Bounds on BH₃⁶⁺ (square, R = 1.25 bohr) carried over from other molecules

Two electrons move in the continuum around fixed nuclei: B, H(1), H(2) and H(3) go round a square of side R, where R = 1.25. In atomic units Ĥ = h₁ + h₂ + 1/r₁₂, with h = −∇²/2 − 5/r_B − 1/r_H(1) − 1/r_H(2) − 1/r_H(3). Energies omit the nuclear repulsion, 2·1/1.25 + 2·5/1.25 + 1/1.768 + 5/1.768 ≈ 12.994. The point group is C2v, with B at (0, 0, 0.44), H(1) at (0, 0.88, −0.44), H(2) at (0, 0, −1.33) and H(3) at (0, −0.88, −0.44). How well do certified results for other charges and sizes bound the energy E of its lowest singlet and triplet, with no new integral?

Bounds are rounded outwards (lower ones down, upper ones up), with L/κ and its weighted sum rounded down and the cost of missing charge up. Percentages come from the printed numbers.

Let another molecule have the certified lower bound L, and fit on some of these centres when enlarged κ times. Scaling gives κT − ΣZ/r + 1/r₁₂ ≥ L/κ with its charges Z, where T is the kinetic energy. Averaging over equivalent placings shares those charges out. From a library of solved molecules of comparable charge and size, a linear program picks some, with weights w that use no more repulsion than Ĥ has (Σw ≤ 1), and leave a share t = 1 − Σwκ ≥ 0 of T. If charges totalling z are missing once w is rounded down, they and tT are bounded like a hydrogenic atom, which costs z²/t for singlets and 5z²/(8t) for triplets. Then E is at least Σ wL/κ less that cost. Each row names a molecule, its charges and the centres that it is put on, and κ is the first two centres' distance here over that in the molecule (rounded up if irrational). The linear program is run with molecules of up to two, three and then four centres, and a run is left out if it closes under a tenth of the remaining gap to the direct upper bound below.

singlets of diatomics | L | κ | Z at B | Z at H(1) | Z at H(2) | L/κ | w
LiHe³⁺ (3, 2) on B, H(2) | −8.620 | 1.767767/3 ≈ 0.58926 | 3 | 0 | 2 | −14.629 | 0.025
BeLi⁵⁺ (4, 3) on B, H(2) | −16.677 | 1.767767/2 ≈ 0.88389 | 4 | 0 | 3 | −18.868 | 0.302
BHe⁵⁺ (5, 2) on B, H(1) | −25.252 | 1.25/1.25 = 1 | 5 | 1 | 0 | −25.252 | 0.495
NB¹⁰⁺ (7, 5) on B, H(2) | −52.809 | 1.767767/1.25 ≈ 1.41422 | 7 | 0 | 5 | −37.342 | 0.008
NC¹¹⁺ (7, 6) on B, H(1) | −56.939 | 1.25/1 = 1.25 | 7 | 3 | 0 | −45.552 | 0.168
weighted sum |  | 0.99798004 | 4.99 | 0.999 | 0.996 | −26.5151 | 0.998

With z = 0.01 + 2·0.001 + 0.004 and t = 0.00201996, E ≥ −26.5151 − 0.1268 = −26.6419.

singlets of up to three centres | L | κ | Z at B | Z at H(1) | Z at H(2) | L/κ | w
BeHe₂⁶⁺ (2, 4, 2) on H(1), B, H(3) | −19.041 | 1.25/1.5 = 5/6 | 4 | 2 | 0 | −22.850 | 0.22
BeLi⁵⁺ (4, 3) on B, H(2) | −16.063 | 1.767767/2.5 ≈ 0.70711 | 4 | 0 | 3 | −22.717 | 0.088
BHe⁵⁺ (5, 2) on B, H(1) | −25.252 | 1.25/1.25 = 1 | 5 | 1 | 0 | −25.252 | 0.536
NB¹⁰⁺ (7, 5) on B, H(2) | −52.809 | 1.767767/1.25 ≈ 1.41422 | 7 | 0 | 5 | −37.342 | 0.146
NC¹¹⁺ (7, 6) on B, H(1) | −56.939 | 1.25/1 = 1.25 | 7 | 3 | 0 | −45.552 | 0.007
weighted sum |  | 14951777/15000000 | 4.983 | 0.997 | 0.994 | −26.3320 | 0.997

With z = 0.017 + 2·0.003 + 0.006 and t = 48223/15000000, E ≥ −26.3320 − 0.2616 = −26.5936. From above, the library's best singlet trial function for this shape, that of BeH₃⁵⁺ (4, 1, 1, 1) on B, H(1), H(2), H(3), with κ = 1, has T ≤ 13.544, 1/r₁₂ ≤ 2.174 and Σ1/r ≥ 7.330 at B, 1.634 at H(1)/H(3) and 1.155 at H(2), so E ≤ 13.544 + (2.174 − 5·7.330 − 2·1.634 − 1.155) ≤ −25.355.

triplets of diatomics | L | κ | Z at B | Z at H(1) | Z at H(2) | L/κ | w
LiHe³⁺ (3, 2) on B, H(1) | −8.111 | 1.25/2.5 = 0.5 | 3 | 1 | 0 | −16.222 | 0.009
BeLi⁵⁺ (4, 3) on B, H(1) | −17.246 | 1.25/1.25 = 1 | 4 | 1.5 | 0 | −17.246 | 0.321
BLi⁶⁺ (5, 3) on B, H(1) | −21.731 | 1.25/1.5 = 5/6 | 5 | 1.5 | 0 | −26.078 | 0.339
CLi⁷⁺ (6, 3) on B, H(2) | −27.979 | 1.767767/1.5 ≈ 1.17852 | 6 | 0 | 3 | −23.741 | 0.321
NBe⁹⁺ (7, 4) on B, H(2) | −40.643 | 1.767767/1.25 ≈ 1.41422 | 7 | 0 | 4 | −28.739 | 0.009
weighted sum |  | 0.9990329 | 4.995 | 0.999 | 0.999 | −22.4020 | 0.999

With z = 0.005 + 2·0.001 + 0.001 and t = 0.0009671, E ≥ −22.4020 − 0.0414 = −22.4434.

triplets of up to three centres | L | κ | Z at B | Z at H(1) | Z at H(2) | L/κ | w
BeHe₂⁶⁺ (2, 4, 2) on H(1), B, H(3) | −15.784 | 1.25/1.5 = 5/6 | 4 | 2 | 0 | −18.941 | 0.464
LiH₂³⁺ (3, 1, 1) on B, H(1), H(2) | −6.935 | 1.25/2.5 = 0.5 | 3 | 0.5 | 1 | −13.870 | 0.046
CH₂⁶⁺ (6, 1, 1) on B, H(1), H(2) | −25.566 | 1.25/1 = 1.25 | 6 | 0.5 | 1 | −20.453 | 0.093
BH⁴⁺ (5, 1) on B, H(2) | −15.928 | 1.767767/2 ≈ 0.88389 | 5 | 0 | 1 | −18.021 | 0.161
NLi⁸⁺ (7, 3) on B, H(2) | −36.547 | 1.767767/1.25 ≈ 1.41422 | 7 | 0 | 3 | −25.843 | 0.232
weighted sum |  | 298896599/300000000 | 4.981 | 0.9975 | 0.996 | −20.2258 | 0.996

With z = 0.019 + 2·0.0025 + 0.004 and t = 1103401/300000000, E ≥ −20.2258 − 0.1333 = −20.3591. From above, the library's best triplet trial function for this shape, that of BeH₃⁵⁺ (4, 1, 1, 1) on B, H(1), H(2), H(3), with κ = 1, has T ≤ 10.028, 1/r₁₂ ≤ 0.796 and Σ1/r ≥ 4.918 at B, 1.874 at H(1)/H(3) and 1.701 at H(2), so E ≤ 10.028 + (0.796 − 5·4.918 − 2·1.874 − 1.701) ≤ −19.215.

Solving this system directly shows the losses. In brackets is each bound's distance from the direct upper bound, relative to the ionization energy (the ion's ground energy, from a separate trial function, less this level's upper bound: −14.671 + 26.378 = 11.707 for ¹A₁, −14.671 + 19.783 = 5.112 for ³A₁):

spin | direct enclosure | direct, without electron repulsion | carried lower bounds | carried upper bound
singlet | [−26.3782347, −26.3782167] | −29.352 (25%) | −26.6419 (2.3%), −26.5936 (1.8%) | −25.355 (8.7%)
triplet | [−19.783370, −19.783084] | −20.758 (19%) | −22.4434 (52%), −20.3591 (11%) | −19.215 (11%)

The carried bounds alone put the triplet at least 4.9959 above the singlet.